Delsarte–Yudin bounds for 52 particles on the sphere S⁵ with the Coulomb repulsion 1/r

N = 52 classical particles lie on the unit sphere in ℝ⁶, and r is the chord between two. The energy E sums 1/r over all 1326 pairs, and E₀ is its minimum.

Bounds are rounded outwards (lower ones down, upper ones up). Gaps come from the printed bounds, and shares of the gap are rounded so that they add up.

With t = x·y = 1 − r²/2, a pair has f(t) = 1/(2 − 2t)^(1/2). The zonal polynomials of S⁵ are P₁ = t, P₂ = (6t² − 1)/5, P₃ = (8t³ − 3t)/5, P₄ = (80t⁴ − 48t² + 3)/35, P₅ = (24t⁵ − 20t³ + 3t)/7, P₆ = (112t⁶ − 120t⁴ + 30t² − 1)/21, … By the addition theorem, each structure factor S_k = 1 + (1/26) Σ_pairs P_k(t) is a sum of squares. For h = Σ c_k P_k,
E = 1352 c₀ − 26 h(1) + Σ_pairs (f − h) + 26 Σ_(k≥1) c_k S_k,
so E₀ ≥ 1352 c₀ − 26 h(1) if h ≤ f and c₁, c₂, … ≥ 0.

Where should h touch f? The uniform moments are ⟨t^j⟩ = 0, 1/6, 0, 1/16, 0, 1/32, … If S₁ to S_m vanished, a particle's 51 partners would have Σ t^j = 52⟨t^j⟩ − 1 = −1, 23/3, −1, 9/4, −1, 5/8, … up to j = m. Rule m, the Gauss or Radau quadrature for these sums, puts w partners at each root t of a polynomial. As f's derivatives are nonnegative, its Hermite interpolant there is an h ≤ f. Each has c_k ≥ 0, and proves E₀ ≥ 26 Σ w f. The last column is the rule's own 1 + Σ w P_(m+1)(t), which no real configuration can make negative. All entries are calculated from the unrounded t and w.
m | polynomial | t (w) | f(t) | lower bound | S_(m+1)
1 | 51t + 1 | −0.020 (51) | 0.7003 | 928.5 | −9.2
2 | (t + 1)(15t − 2) | −1 (6.88), 2/15 (44.12) | 0.5000, 0.7596 | 960.7 | −9.2
3 | 27t² + 3t − 4 | −4/9 (23.14), 1/3 (27.86) | 0.5883, 0.8660 | 981.26 | −2.3
4 | (t + 1)(16t² − t − 2) | −1 (1.44), −0.324 (26.33), 0.386 (23.22) | 0.5000, 0.6146, 0.9025 | 984.50 | −1.2
5 | 40t³ + 24t² − 9t − 3 | −0.766 (4.61), −0.241 (25.23), 0.407 (21.16) | 0.5321, 0.6348, 0.9180 | 985.245 | 2.2
At m = 6, the rule has a root outside (−1, 1). Rule 5 has S₇ = 2.8, S₈ = −0.25, S₉ = 0.076, S₁₀ = 1.5, S₁₁ = 1.2.

For an explicit h of degree 5, round the nodes to −0.8, −0.8, −0.2, −0.2, 0.4, 0.4 (doubled where h is tangent). Calculated unrounded and shown to 6 decimals, f's divided differences are
order 0: 0.527046, 0.527046, 0.645497, 0.645497, 0.912871, 0.912871
order 1: 0.146402, 0.197418, 0.268957, 0.445623, 0.760726
order 2: 0.085028, 0.119232, 0.294443, 0.525172
order 3: 0.057007, 0.146009, 0.384548
order 4: 0.074169, 0.198782
order 5: 0.103844
h = 0.527046 + 0.146402(t + 0.8) + 0.085028(t + 0.8)² + 0.057007(t + 0.8)²(t + 0.2) + 0.074169(t + 0.8)²(t + 0.2)² + 0.103844(t + 0.8)²(t + 0.2)²(t − 0.4)
= 0.706717 + 0.350273t + 0.263943t² + 0.259344t³ + 0.24032t⁴ + 0.103844t⁵
= 0.765728 + 0.466997 P₁ + 0.340112 P₂ + 0.216175 P₃ + 0.10514 P₄ + 0.030288 P₅.
Here f − h = (t + 0.8)²(t + 0.2)²(t − 0.4)² f⁽⁶⁾(ξ)/720 ≥ 0, h(1) = 1.92444 and E₀ ≥ 985.22.

Rule 5 violates S₈ ≥ 0. Linear programs go further, with h ≤ f proved in interval arithmetic.
degree | k > 5 held at S_k ≈ 0 | nearest shells t (w) with w ≥ 0.01, uncertified | lower bound | next S_k ≤ −0.002 (k ≤ 20) | seconds
8 | 8 | −0.745 (4.75), −0.237 (25.02), 0.407 (21.1) | 985.256 | S₉ = −0.16 | 0.05
9 | 8, 9 | −0.672 (3.58), −0.232 (24.63), 0.408 (21.05) | 985.263 | – | 0.05

The best of 1000 numerical descents has, numerically, 7 kinds of site, with t from −1 to 0.550. Its verified energy gives 985.263 ≤ E₀ ≤ 985.853. Random positions average 1029.07, so the correlation energy (the amount that the upper bound saves) is 43.22. Relative to the correlation energy, the gap is 133% at degree 1, 58% at 2, 11% at 3, 3.1% at 4, 1.4% at 5, 1.4% at 8 and 1.4% at 9.

Of the remaining gap of 0.590, Σ (f − h) supplies 66.6% (all shares are uncertified, and from unrounded values). Here the trial's pairs are assigned to the relaxed optimum's nearest shell in t:
r | partners, relaxed | partners, trial | share of gap
1.088 | 21.1 | 21.54 | 51.3%
1.570 | 24.6 | 22.69 | 12.3%
1.829 | 3.58 | 5.77 | 0.8%
1.919 | 1.73 | 1 | 2.2%
The S_k supply 33.4%. Forbidding P_k at degree 9 adds the last column to the relative gap. A 0 means zero within the solvers' tolerance.
k | c_k | relaxed S_k | trial S_k | share of gap | loss
1 | 0.466 | 0 | 0 | 0% | 538%
2 | 0.339 | 0 | 0.00063 | 1.0% | 118%
3 | 0.214 | 0 | 0 | 0% | 49%
4 | 0.102 | 0 | 0.010 | 4.5% | 9.1%
5 | 0.0284 | 0 | 0 | 0% | 1.6%
6 | 0 | 2.2 | 3.4 | 0% | 0
7 | 0 | 2.6 | 0 | 0% | 0
8 | 0.00363 | 0 | 1.7 | 27.9% | 0.043%
9 | 0.00227 | 0 | 0 | 0% | 0.017%

No slack term can exceed the gap, so a ground state has every r ≥ 0.44 (by interval bounds on the last f − h; the trial's least is 0.949) and S₁ ≤ 0.590/(26c₁) ≤ 0.049, or |Σx| ≤ 1.6.